Ground-state bootstrap of a Kerr oscillator with two- and three-photon driving

A bosonic mode a has, with no cut-off on the number of quanta,
  H = a†²a² − a†a + (a†² + a²) − (a†³ + a³).
Bound its lowest eigenvalue E₀ on both sides.

Bounds, including derived ones, are rounded outwards (lower ones down, upper ones up). Widths and growth factors come from the printed numbers, and keep two significant digits.

Means are taken in a ground state, averaged over complex conjugation, so they are real. The equation of motion is
  [a, H] = 2a†a² − 3a†² + 2a† − a
For y(m, n) = ⟨a†ᵐaⁿ⟩, stationarity is the recursion
  2(m − n) y(m + 1, n + 1) + 3n y(m + 2, n − 1) − 3m y(m − 1, n + 2) − 2n y(m + 1, n − 1) + (m − n)(m + n − 2) y(m, n) + 2m y(m − 1, n + 1) + 3n(n − 1) y(m + 1, n − 2) − 3m(m − 1) y(m − 2, n + 1) − n(n − 1) y(m, n − 2) + m(m − 1) y(m − 2, n) + n(n − 2)(n − 1) y(m, n − 3) − m(m − 2)(m − 1) y(m − 3, n) = 0
Some of its first cases, as ⟨[O, H]⟩ = 0, are
  O = a: 2⟨a†a²⟩ − 3⟨a²⟩ + ⟨a⟩ = 0
  O = a²: 4⟨a†a³⟩ − 6⟨a†a²⟩ + 4⟨a†a⟩ − 6⟨a⟩ + 2 = 0
  O = a†a²: 2⟨a†²a³⟩ + 3⟨a⁴⟩ − 6⟨a†a³⟩ − 2⟨a³⟩ + 5⟨a†a²⟩ − 6⟨a²⟩ + 2⟨a⟩ = 0
  O = a³: 6⟨a†a⁴⟩ − 9⟨a†²a²⟩ + 3⟨a³⟩ + 6⟨a†a²⟩ − 18⟨a†a⟩ + 6⟨a⟩ − 6 = 0
No operator lowers the ground energy, so ⟨O†[H, O]⟩ ≥ 0:
  O = a: −2⟨a†²a²⟩ + 3⟨a³⟩ − 2⟨a²⟩ + ⟨a†a⟩ ≥ 0
  O = a†: 2⟨a†²a²⟩ − 3⟨a³⟩ + 2⟨a²⟩ + 3⟨a†a⟩ − 1 ≥ 0
  O = a†a: 9⟨a³⟩ − 4⟨a²⟩ ≥ 0
  O = a²: −4⟨a†³a³⟩ + 6⟨a†a⁴⟩ − 4⟨a†a³⟩ + 6⟨a³⟩ − 2⟨a²⟩ ≥ 0
  O = a†²: 4⟨a†³a³⟩ − 6⟨a†a⁴⟩ + 4⟨a†a³⟩ + 24⟨a†²a²⟩ − 18⟨a³⟩ + 10⟨a²⟩ + 24⟨a†a⟩ ≥ 0

For a short certificate, H equals −11.5 + v†Gv, where the positive pivots of G's Gaussian elimination show that it is a sum of squares:
  v = (a², a†a, a, a†, 1), G = [0.7529, 0, 0.2356, −1, 1.25; 0, 0.2471, −0.1395, −0.0961, −1.394; 0.2356, −0.1395, 0.1649, −0.25, 1.198; −1, −0.0961, −0.25, 1.376, −1.1019; 1.25, −1.394, 1.198, −1.1019, 10.124], pivots ≈ 0.75, 0.25, 0.012, 0.0044, 0.15
So E₀ ≥ −11.5.

By themselves, squares O†O with O above degree 2 add nothing, since their leading terms can't cancel. They count in the rows that impose both ⟨O†O⟩ ≥ 0 and ⟨O†[H, O]⟩ ≥ 0. The table has the least and greatest ⟨H⟩ that the constraints allow, for all O up to a degree, from exactly checked semidefinite duals. The width between them is relative to 0.481, the best upper bound's gain over the best coherent state, whose energy is about −8.600.

constraints | free moments | lower | upper | width | seconds
squares only | 8 | −10.625 | none | — | 0.02
both, degree 2 | 8 | −10.596 | −0.502 | 21 | 0.03
both, degree 3 | 11 | −9.171 | −2.555 | 14 | 0.05
both, degree 4 | 14 | −9.0821 | −8.380 | 1.5 | 0.09
both, degree 5 | 17 | −9.08084534 | −9.046 | 0.072 | 0.2
both, degree 6 | 20 | −9.080845048 | −9.0808413 | 7.8×10⁻⁶ | 0.5
both, degree 7 | 23 | −9.080845048 | −9.080845047 | 2.1×10⁻⁹ | 1

A trial state with 70 oscillator states gives E₀ ≤ −9.080845047. With constraints left out at degree 6, and a looser tolerance that alone can cost up to 5×10⁻⁹, each bound's distance from the opposite end of the best interval, [−9.080845048, −9.080845047], grows by the factor in brackets:

restriction | lower | upper
O above degree 2 only annihilates | −9.206 (×1.3×10⁸) | −2.826 (×1.7×10⁶)
O above degree 2 has at most one creation operator | −9.0842 (×3.4×10⁶) | −8.510 (×1.5×10⁵)
⟨O†[H, O]⟩ ≥ 0 only to degree 5, stationarity kept | −9.080845051 (×4.0) | −9.0791 (×470)
⟨O†O⟩ only to degree 5 | −9.080845067 (×20) | −9.053 (×7400)

With ⟨H⟩ at most the trial state's energy, the constraints bound other means, beside uncertified values.

mean of | certified at degree 6 | an optimum with squares only
a†a | [3.92186, 3.92187] | 4.45
a†²a² | [16.79520, 16.79521] | 18.06
a† + a | [−1.65736, −1.65735] | −1.80
a†² + a² | [−5.16616, −5.16615] | −5.03

The best coherent state, rounded to a = −0.9 + 1.8i, gives E₀ ≤ −8.545. The ratio ⟨a†²a²⟩/⟨a†a⟩² is in [1.0919, 1.0920], so the quanta are bunched. The variance of a + a† is in [0.9307, 0.9308], below the vacuum's 1.